Order of two Bloch levels at Z in an orthorhombic lattice with space group Pccm

A particle in the infinite continuum has H = −∇² + V, with

V = −0.6 C₁ + 1.5 C₂ + 0.6 C₃ − C₄
C₁ = cos x
C₂ = cos x cos y
C₃ = cos 2x
C₄ = sin x sin y cos z

The coordinates are the phases bᵢ·r of the cell's reciprocal basis, so ∇² = ∂x² + 1.5∂y² + 2∂z², with energies in units of ħ²b₁²/2m. Reciprocal vectors G = (h, j, l) have integer entries, and |G|² = h² + 1.5j² + 2l².

At Bloch vector k = (0, 0, 1/2), sector A is even under (x, y, z) → (−x, −y, −z) and (x, y, −z). Sector B is even under (−x, −y, −z), and odd under (−x, −y, z). Bound their lowest levels, E_A and E_B, and Δ = E_B − E_A.

Bounds are rounded outwards (lower ones down, upper ones up). Percentages, and bounds on Δ for this V, come from the printed numbers.

Term by term V ≥ −(0.6×1 + 1.5×1 + 0.6×1 + 1×1) = −3.7, and subdividing the cell proves V ≥ v = −1.75.

Sector A has symmetrized waves of kinetic energy 0.5, 1.5, 2, …, of which 16 are needed.

function | kinetic energy t | mean square
f₁ = cos(z/2) | 0.5 | 1/2
f₂ = cos x cos(z/2) | 1.5 | 1/4
f₃ = cos y cos(z/2) | 2 | 1/4
f₄ = cos(x + y) cos(z/2) | 3 | 1/4
f₅ = cos(x − y) cos(z/2) | 3 | 1/4
f₆ = cos 2x cos(z/2) | 4.5 | 1/4
f₇ = cos(3z/2) | 4.5 | 1/2
f₈ = cos(2x + y) cos(z/2) | 6 | 1/4
f₉ = cos 2y cos(z/2) | 6.5 | 1/4
f₁₀ = cos(x + y) cos(3z/2) | 7 | 1/4
f₁₁ = cos(x − y) cos(3z/2) | 7 | 1/4
f₁₂ = cos 2x cos(3z/2) | 8.5 | 1/4
f₁₃ = cos(2x + 2y) cos(z/2) | 10.5 | 1/4
f₁₄ = cos 2y cos(3z/2) | 10.5 | 1/4
f₁₅ = cos(3x + y) cos(z/2) | 11 | 1/4
f₁₆ = cos(2x + 2y) cos(3z/2) | 14.5 | 1/4

C₁f₁ = f₂
C₂f₁ = (1/2) f₄ + (1/2) f₅
C₃f₁ = f₆
C₄f₁ = −(1/4) f₄ + (1/4) f₅ − (1/4) f₁₀ + (1/4) f₁₁
Vf₁ = −0.6 f₂ + f₄ + 0.5 f₅ + 0.6 f₆ + 0.25 f₁₀ − 0.25 f₁₁
C₁f₄ = (1/2) f₃ + (1/2) f₈
C₂f₄ = (1/4) f₁ + (1/4) f₆ + (1/4) f₉ + (1/4) f₁₃
C₃f₄ = (1/2) f₅ + (1/2) f₁₅
C₄f₄ = −(1/8) f₁ + (1/8) f₆ − (1/8) f₇ + (1/8) f₉ + (1/8) f₁₂ − (1/8) f₁₃ + (1/8) f₁₄ − (1/8) f₁₆
Vf₄ = 0.5 f₁ − 0.3 f₃ + 0.3 f₅ + 0.25 f₆ + 0.125 f₇ − 0.3 f₈ + 0.25 f₉ − 0.125 f₁₂ + 0.5 f₁₃ − 0.125 f₁₄ + 0.3 f₁₅ + 0.125 f₁₆

So f₁ has energy θ = 0.5, and squared couplings (after normalization) w₂ = 0.6²/2 = 0.18, w₄ = 1²/2 = 0.5, w₅ = 0.5²/2 = 0.125, w₆ = 0.6²/2 = 0.18, w₁₀ = 0.25²/2 = 0.03125 and w₁₁ = 0.25²/2 = 0.03125. Orthogonal to f₁ and f₄, H ≥ t + v ≥ 1.5 − 1.75 = −0.25. So E = −0.5 is a lower bound if the Schur complement of H − E on f₁ and f₄ is nonnegative. Each other function lowers that by at most the product of its couplings over t + v − E, which leaves 1/2 × [[a, b], [b, c]], with
a = 1 − 0.18/0.25 − 0.125/1.75 − 0.18/3.25 − 0.0625/5.75 ≥ 0.142
c = 1.75 − 0.045/0.75 − 0.045/1.75 − 0.046875/3.25 − 0.045/4.75 − 0.03125/5.25 − 0.0078125/7.25 − 0.1328125/9.25 − 0.045/9.75 − 0.0078125/13.25 ≥ 1.613
|b| = |0.5 − 0.075/1.75 − 0.075/3.25| ≤ 0.435
As a > 0 and ac ≥ b², E_A ≥ −0.5. From above, f₁ + u f₄ has energy (0.5 + u + 1.5 u²)/(1 + 0.5 u²), and u = −0.37 gives E_A ≤ 0.32.

Sector B starts at t = 1.5, 2, 3, …, of which 16 are needed.

function | t | mean square
g₁ = sin x sin(z/2) | 1.5 | 1/4
g₂ = sin y sin(z/2) | 2 | 1/4
g₃ = sin(x + y) sin(z/2) | 3 | 1/4
g₄ = sin(x − y) sin(z/2) | 3 | 1/4
g₅ = sin 2x sin(z/2) | 4.5 | 1/4
g₆ = sin x sin(3z/2) | 5.5 | 1/4
g₇ = sin(2x + y) sin(z/2) | 6 | 1/4
g₈ = sin(2x − y) sin(z/2) | 6 | 1/4
g₉ = sin y sin(3z/2) | 6 | 1/4
g₁₀ = sin(x + 2y) sin(z/2) | 7.5 | 1/4
g₁₁ = sin(x − 2y) sin(z/2) | 7.5 | 1/4
g₁₂ = sin 3x sin(z/2) | 9.5 | 1/4
g₁₃ = sin(2x + y) sin(3z/2) | 10 | 1/4
g₁₄ = sin(2x − y) sin(3z/2) | 10 | 1/4
g₁₅ = sin(x + 2y) sin(3z/2) | 11.5 | 1/4
g₁₆ = sin(x − 2y) sin(3z/2) | 11.5 | 1/4

C₁g₁ = (1/2) g₅
C₂g₁ = (1/4) g₇ + (1/4) g₈
C₃g₁ = −(1/2) g₁ + (1/2) g₁₂
C₄g₁ = −(1/4) g₂ + (1/8) g₇ − (1/8) g₈ + (1/4) g₉ − (1/8) g₁₃ + (1/8) g₁₄
Vg₁ = −0.3 g₁ + 0.25 g₂ − 0.3 g₅ + 0.25 g₇ + 0.5 g₈ − 0.25 g₉ + 0.3 g₁₂ + 0.125 g₁₃ − 0.125 g₁₄
C₁g₂ = (1/2) g₃ − (1/2) g₄
C₂g₂ = (1/4) g₁₀ − (1/4) g₁₁
C₃g₂ = (1/2) g₇ − (1/2) g₈
C₄g₂ = −(1/4) g₁ + (1/4) g₆ + (1/8) g₁₀ + (1/8) g₁₁ − (1/8) g₁₅ − (1/8) g₁₆
Vg₂ = 0.25 g₁ − 0.3 g₃ + 0.3 g₄ − 0.25 g₆ + 0.3 g₇ − 0.3 g₈ + 0.25 g₁₀ − 0.5 g₁₁ + 0.125 g₁₅ + 0.125 g₁₆

Here θ = 1.5 − 0.3 = 1.2, and w₂ = 0.25² = 0.0625, w₅ = 0.3² = 0.09, w₇ = 0.25² = 0.0625, w₈ = 0.5² = 0.25, w₉ = 0.25² = 0.0625, w₁₂ = 0.3² = 0.09, w₁₃ = 0.125² = 0.015625 and w₁₄ = 0.125² = 0.015625. Keeping g₁ and g₂, with E = 0.87 below 3 − 1.75:
a = 0.33 − 0.09/1.88 − 0.375/3.38 − 0.09/6.88 − 0.03125/7.38 ≥ 0.153
c = 1.13 − 0.18/0.38 − 0.0625/2.88 − 0.18/3.38 − 0.3125/4.88 − 0.03125/8.88 ≥ 0.513
|b| = |0.25 + 0.075/3.38| ≤ 0.273
As a > 0 and ac ≥ b², E_B ≥ 0.87. From above, g₁ + u g₂ has energy (1.2 + 0.5 u + 2 u²)/(1 + u²), and u = −0.29 gives E_B ≤ 1.13.

So far 0.55 ≤ Δ ≤ 1.63, which already puts A lower. Now let P project on a sector's n functions of least kinetic energy, listed above or not. Ritz's upper bound ignores the rest. Schur's lower bound keeps the couplings to them, but lowers V to −1.75 among them. Aronszajn's lowers W = V + 1.75 ≥ 0 to WP(PWP)⁻¹PW, and also bounds the second level, which Temple's inequality needs.

sector | n | Ritz (upper) | Schur | Aronszajn | Temple | (upper − best lower)/splitting | time
A | 1 | 0.50 | −0.54 | −0.39 | no bound | 99.6% | 4 ms
A | 3 | 0.34 | −0.18 | −0.05 | −0.71 | 44% | 4 ms
A | 7 | 0.125 | 0.097 | 0.099 | −0.013 | 2.9% | 4 ms
A | 16 | 0.1080 | 0.1034 | 0.1036 | 0.0718 | 0.49% | 5 ms
A | 40 | 0.104220 | 0.104163 | 0.104165 | 0.103390 | 0.0062% | 8 ms
A | 90 | 0.10416999 | 0.10416987 | 0.10416987 | 0.10416713 | 1.3×10⁻⁵% | 25 ms
B | 1 | 1.20 | 0.17 | 0.22 | no bound | 110% | 4 ms
B | 4 | 1.13 | 0.92 | 0.95 | 0.21 | 20% | 4 ms
B | 9 | 1.013 | 0.994 | 0.994 | 0.864 | 2.1% | 5 ms
B | 21 | 0.9997 | 0.9975 | 0.9977 | 0.9755 | 0.22% | 6 ms
B | 48 | 0.997973 | 0.997917 | 0.997918 | 0.996826 | 0.0062% | 11 ms
B | 107 | 0.99792265 | 0.99792231 | 0.99792231 | 0.99791089 | 3.8×10⁻⁵% | 27 ms

Hence 0.89375232 ≤ Δ ≤ 0.89375278, and A is lower. Among all the levels at this k (uncertified), E_A is shared by bands 1 and 2 and E_B is shared by bands 3 and 4.

First-order perturbation theory gives Δ = 0.7. Second order gives 0.5 − 0.18/1 − 0.625/2.5 − 0.18/4 − 0.0625/6.5 ≈ 0.0154 for A, which is provably too low, by about 9.9% of |Δ|. For B it gives 1.2 − 0.0625/0.5 − 0.09/3 − 0.375/4.5 − 0.09/8 − 0.03125/8.5 ≈ 0.9467, which is provably too low, by about 5.7% of |Δ|.

By Hellmann–Feynman, ⟨C⟩ is a level's slope in that term's amplitude. Every term has mean 0 in f₁. The means in the converged states are uncertified, and the last column is proved.

term | mean in state A | in g₁ | in state B | Δ without the term
C₁ | 0.44 | 0 | 0.11 | [0.779, 0.780]
C₂ | −0.27 | 0 | −0.07 | [0.744, 0.745]
C₃ | 0.01 | −1/2 | −0.49 | [1.22, 1.23]
C₄ | 0.06 | 0 | 0.20 | [0.969, 0.970]